Temple's inequality for a well between two plateaus

(a) A particle on the line has H = −d²/dx² + V with V = 36 tanh⁴x − (1/2) tanh²x + 4 tanh x (ħ²/2m = 1). E₀ is its lowest energy. Enclose E₀ from the mean and variance of H in simple states, with a proved bound on the next level.
(b) As in (a), with V = 36 tanh⁴x − tanh²x + 4 tanh x.

Bounds are rounded outwards (lower ones down, upper ones up), and ρ is rounded down. Gaps and percentages come from the rounded numbers as printed.

(a) Put t = tanh x ∈ (−1, 1), so that t′ = 1 − t² and V = 36t⁴ − t²/2 + 4t, which tends to 63/2 on the left and 79/2 on the right.

Let E₁ be the bottom of the rest of the spectrum. The Rosen–Morse potential V₀ = 20t² + 4t has levels eₙ = 20 − (4 − n)² − 4/(4 − n)² while 4 − n > √2, and a continuum from 16. Since
  V − V₀ + 3 = 36t⁴ − 41t²/2 + 3 = 36(t² − 41/144)² + 47/576 ≥ 0
min–max gives E₁ ≥ 95/9 − 3 = 68/9.

If E₁ ≥ ρ, then (H − E₀)(H − ρ) ≥ 0, so a state of mean energy η < ρ and variance σ² gives Temple's bounds η − σ²/(ρ − η) ≤ E₀ ≤ η. Take ρ = 68/9.

For ψ = φ = e^(−x/2) sech⁴x, (H − 15/4)ψ = (36t⁴ − 41t²/2)φ. Averaging over the normalized φ², (n + 8)⟨tⁿ⁺¹⟩ = n⟨tⁿ⁻¹⟩ − ⟨tⁿ⟩, so ⟨t²⟩ = 1/8, ⟨t⁴⟩ = 3/80, ⟨t⁶⟩ = 1/64 and ⟨t⁸⟩ = 1/128. Then
  (ψ, (H − 15/4)ψ) = ⟨36t⁴ − 41t²/2⟩ = 27/20 − 41/16 = −97/80
  ‖(H − 15/4)ψ‖² = ⟨1296t⁸ − 1476t⁶ + 1681t⁴/4⟩ = 81/8 − 369/16 + 5043/320 = 903/320
so η = 15/4 − 97/80 = 203/80 and σ² = 903/320 − (97/80)² = 8651/6400. Thus E₀ ≥ 203/80 − (8651/6400)/(68/9 − 203/80) = 32779/14452 > 2.268.

So 2.268 ≤ E₀ ≤ 2.538, a gap of 7.8% of the zero-point energy (3.44). Numerically (uncertified) E₀ ≈ 2.4821. On the same scale the lower bound misses it by 6.2%, and the upper by 1.6%. By Eckart's inequality this state has a squared overlap of at least (ρ − η)/(ρ − E₀) ≥ (3613/720)/(68/9 − 2.268) ≥ 0.949 with the true one.

(b) Put t = tanh x ∈ (−1, 1), so that t′ = 1 − t² and V = 36t⁴ − t² + 4t, which tends to 31 on the left and 39 on the right.

The Rosen–Morse potential V₀ = 20t² + 4t has levels eₙ = 20 − (4 − n)² − 4/(4 − n)² while 4 − n > √2, and a continuum from 16. Since
  V − V₀ + 25/8 = 36t⁴ − 21t² + 25/8 = 36(t² − 7/24)² + 1/16 ≥ 0
min–max gives E₁ ≥ 95/9 − 25/8 = 535/72.

Take ρ = 22/3.

For ψ = φ = e^(−x/2) sech⁴x, (H − 15/4)ψ = (36t⁴ − 21t²)φ. Averaging over the normalized φ², (n + 8)⟨tⁿ⁺¹⟩ = n⟨tⁿ⁻¹⟩ − ⟨tⁿ⟩, so ⟨t²⟩ = 1/8, ⟨t⁴⟩ = 3/80, ⟨t⁶⟩ = 1/64 and ⟨t⁸⟩ = 1/128. Then
  (ψ, (H − 15/4)ψ) = ⟨36t⁴ − 21t²⟩ = 27/20 − 21/8 = −51/40
  ‖(H − 15/4)ψ‖² = ⟨1296t⁸ − 1512t⁶ + 441t⁴⟩ = 81/8 − 189/8 + 1323/80 = 243/80
so η = 15/4 − 51/40 = 99/40 and σ² = 243/80 − (51/40)² = 2259/1600. Thus E₀ ≥ 99/40 − (2259/1600)/(22/3 − 99/40) = 2547/1166 > 2.184.

So 2.184 ≤ E₀ ≤ 2.475, a gap of 8.5% of the zero-point energy (3.42). Numerically (uncertified) E₀ ≈ 2.4152. On the same scale the lower bound misses it by 6.8%, and the upper by 1.7%. By Eckart's inequality this state has a squared overlap of at least (ρ − η)/(ρ − E₀) ≥ (583/120)/(22/3 − 2.184) ≥ 0.943 with the true one.